10 repelling beads joined by 14 springs

Classical beads a to j move in three dimensions. Each of the springs ab, ad, bc, bd, bi, cd, de, ef, fg, fh, fj, gh, hi, hj has the energy r²/2, and each of the 45 pairs of beads adds 1/r, r being their distance. Springs can cross. Enclose the lowest energy E₀.

Bounds are rounded outwards (lower ones down, upper ones up), the best c down, and energies in other dimensions up. Unless stated otherwise, gaps come from the printed bounds.

For any w > 0, 1/r ≥ m(w) − wr²/2 with m = (3/2)w^(1/3), and equality at w = 1/r³. Giving each pair a weight w leaves Σ m(w) plus a quadratic form in the positions, with the matrix Ω = L − L(w), where L is the springs' graph Laplacian and L(w) that of the weights. So Ω ⪰ 0 proves E₀ ≥ Σ m(w).

Equal weights. The degrees are 2, 4, 2, 4, 2, 4, 2, 4, 2, 2, and det(λ − L) = λ(λ − 2)³(λ − 5)²(λ² − 5λ + 2)(λ² − 7λ + 8). Its lowest nonzero root, 0.4384, must cover the eigenvalue 10w of L(w), so w = 0.04384 and E₀ ≥ 23.80.

Paths. There are 14, 16, 11, 4 pairs at graph distances D = 1, 2, 3, 4. Try w = c/D³. By Cauchy–Schwarz a pair's r² is at most D times the sum of r² along a shortest path, so it loads each spring there by c/D², shared equally among such paths. The loads, divided by c, are
bi de ef hi: 1 + 4/4 + (11/2)/9 + 2/16 = 2.7361
bd fh: 1 + 2/4 + (3/2)/9 = 1.6667
ab ad bc cd fg fj gh hj: 1 + (3/2)/4 + 1/9 + 1/16 = 1.5486
Loads up to 1 keep Ω ⪰ 0, so c ≈ 0.3655. The unrounded c gives m ≈ 1.0725, 0.5362, 0.3575, 0.2681 and E₀ ≥ 28.59. Testing Ω directly allows c = 0.4614, for 30.90.

Free weights. E is convex in the Gram matrix of the beads, so its minimum in 9 dimensions is easy to find, and its unrounded distances give the best w, here rounded down.
pairs | D | r | w | m | r in 3D
ab ad bc cd fg fj gh hj | 1 | 1.167 | 0.628 | 1.28453 | 1.17
bd fh | 1 | 1.080 | 0.793 | 1.38840 | 1.08
bi de ef hi | 1 | 1.528 | 0.28 | 0.98132 | 1.53
ac gj | 2 | 1.537 | 0.275 | 0.97544 | 1.54
ae ai ce ci eg ej gi ij | 2 | 2.505 | 0.0636 | 0.59875 | 2.51
be di eh fi | 2 | 2.171 | 0.0977 | 0.69086 | 2.17
bh df | 2 | 2.843 | 0.0435 | 0.52754 | 2.84
af ah bg bj cf ch dg dj | 3 | 3.659 | 0.0204 | 0.40986 | 3.66
bf dh | 3 | 3.041 | 0.0355 | 0.49299 | 3.04
ei | 3 | 2.202 | 0.0937 | 0.68130 | 2.20
ag aj cg cj | 4 | 4.367 | 0.012 | 0.34341 | 4.23–4.50
Ω has the diagonal 0.277, 1.454, 0.277, 1.454, 0.897, 1.454, 0.277, 1.454, 0.897, 0.277, and exact elimination finds only the positive pivots 0.277, 0.954, 0.004, 0.425, 0.263, 0.05, 0.02, 0.01, 0.0008. So E₀ ≥ 33.8575. Weights of 14 digits (<0.01 s) give 33.8655, and with the best of 150 descents in 3D,
33.8655 ≤ E₀ ≤ 33.8669.

Relative to the upper bound, the gap is 30% with equal weights, 16% with paths, 8.8% with the best c and 0.0041% with free weights. The relaxed optimum spans 4 dimensions (numerically), with Σx² = 26.0, 3.59, 1.18, 1.18 along its principal axes. The trial has Σx² = 26.0, 3.59, 2.36. Of the gap, from unrounded values, under 0.1% is the quadratic form Ω, and the tangents lose over 99.9%, led by the row of ag (99.7%). The best energies found in 1D (40.9287) and in 2D (34.6016) obey the same bound.